Is there a gap in a four-state chain with the moves 01 ↔ 10, 11 ↔ 20 and 22 ↔ 31?

Each site of an infinite chain has the states |0⟩, |1⟩, |2⟩, |3⟩, and H = Σhᵢ, where hᵢ acts on 2 consecutive sites as P₁ + P₂ + P₃ + P₄, with orthogonal projectors on
P₁: 3|01⟩ − 2|10⟩
P₂: |11⟩ − 2|20⟩
P₃: 3|22⟩ + 2|31⟩
P₄: |21⟩
Bound Δ, the infimum of the positive spectrum over all finite defects and domain walls between zero-energy states.

All bounds are rounded outwards (lower ones down, upper ones up). The percentage width comes from the printed bounds, as does the percentage after “at least”, which is rounded down.

The moves conserve the count N(1) + 2N(2) + 3N(3). Up to period 3, the repeating patterns on which no term acts are 0, 3, 03, 23, 003, 023, 033 and 233.

Upper bounds. H maps a finite defect in such patterns only to other shapes and positions of it, and any positive level among these is at least Δ (z is the Bloch phase per step, tried at ±1). A search of hundreds of defects for low levels gave these examples:
- …333 1 333… and …333 22 333… form a closed class, which stays in place. On it 13H = [[4,6], [6,9]]. Here there is 1 zero mode, and the next level is 1.
- …333 11 333…, …333 20 333… and …333 221 333… form a closed class, which stays in place. On it 65H = [[33,−26,30], [−26,52,0], [30,0,110]]. Here the lowest level is (65 − 7√65)/65 ≤ 0.1318.
- …000 1 000… only hops, in steps of 1. On it 13H = 13 − 6z − 6z⁻¹. At z = 1 this is 1/13.
- …000 1111 333… reaches more than 1000 shapes. Keeping 3, 10, 40, 200, 1000 of them, always adding the narrowest neighbour (widths up to 4, 4, 6, 8, 12), and minimizing ⟨H²⟩/⟨H⟩, which ignores zero modes, gives Δ ≤ 1.35, 0.762, 0.0727, 0.0672, 0.06426.

On 3 sites, h₁+h₂ splits the strings on which it acts into connected classes:
001 010 100: [[9,−6,0], [−6,13,−6], [0,−6,4]]/13, eigenvalues 0, 7/13, 19/13
011 020 101 110 200: [[58,−26,−30,0,0], [−26,52,0,0,0], [−30,0,65,−30,0], [0,0,−30,33,−26], [0,0,0,−26,52]]/65, characteristic polynomial x(4225x⁴ − 16900x³ + 23605x² − 13410x + 2516), eigenvalues 0, 0.375, 0.852, 1.15, 1.63
012 102 (and 7 more with this spectrum): [[9,−6], [−6,4]]/13, eigenvalues 0, 1
021 (and 4 more with this spectrum): 1
111 120 201 210: [[26,−26,−26,0], [−26,52,0,0], [−26,0,97,−30], [0,0,−30,85]]/65, characteristic polynomial 325x⁴ − 1300x³ + 1657x² − 714x + 36, eigenvalues 0.0578, 0.882, 1.12, 1.94
211 220 301 310: [[78,−26,0,0], [−26,97,0,30], [0,0,45,−30], [0,30,−30,40]]/65, characteristic polynomial 845x⁴ − 3380x³ + 4353x² − 1946x + 144, eigenvalues 0.0914, 0.849, 1.15, 1.91
221 311 320: [[110,30,0], [30,33,−26], [0,−26,52]]/65, characteristic polynomial (x − 1)(65x² − 130x + 16), eigenvalues (65 − 7√65)/65, 1, (65 + 7√65)/65
222 231 312: [[18,6,6], [6,4,0], [6,0,4]]/13, eigenvalues 0, 4/13, 22/13

Lower bounds. Let εₘ be the least nonzero level of m consecutive terms with open ends. Terms more than 1 apart commute, so their products are ≥ 0, and ‖h‖ ≤ 1. Squaring the block and adding its translates, as Knabe did, then gives Δ ≥ (mεₘ − 1)/(m − 1), which no length below makes positive. More flexibly, a semidefinite program makes Σᵢⱼhᵢhⱼ/(m − |i − j|) − γΣhᵢ/m + Y⊗1 − 1⊗Y ≥ 0 on the block, where Y acts on the excited states of m − 1 terms, within each class of strings that they connect. Over all translates Y cancels and only distant products are missing, so H² ≥ γH and Δ ≥ γ.
m | largest matrix | εₘ ≥ | in the class of | unknowns in Y | γ | seconds
2 | 5 | 0.0578 | 111 | 4 | fails (≈ −0.53) | 0.03
3 | 12 | 0.0400 | 0111 | 55 | 0.0257 | 0.3
4 | 37 | 0.0332 | 00111 | 495 | 0.0629 | 1
5 | 109 | 0.0302 | 000111 | 4174 | 0.06344 | 30

What mattered at m = 4. Each version of that inequality is limited by a worst block state (uncertified), whose products at distance 0, 1, … add up to about the best γ, in units of its energy. With Y = 0 it has 35, 50, 13, 2% of its energy on successive terms, whereas Y forces equal shares.
version | % of its energy in the leading parts of h | products by distance | γ
Y = 0 | P₁: 59, P₂: 24, P₄: 17 | 1.000, −1.319, 0.055, 0.003 | none
no products beyond distance 1 | P₃: 62, P₂: 21, P₄: 9, P₁: 8 | 1.000, −1.172 | none
full | P₁: 33, P₂: 32, P₃: 30, P₄: 5 | 1.0000, −0.9495, 0.0121, 0.0004 | 0.0629

So 0.06344 ≤ Δ ≤ 0.06426, a width of 1.3% of the upper bound. The level ε₅ ≤ 0.0303, with 35, 48, 13, 3, 1% of its energy on successive terms, lies at least 52% below Δ: the ends put it inside the bulk gap.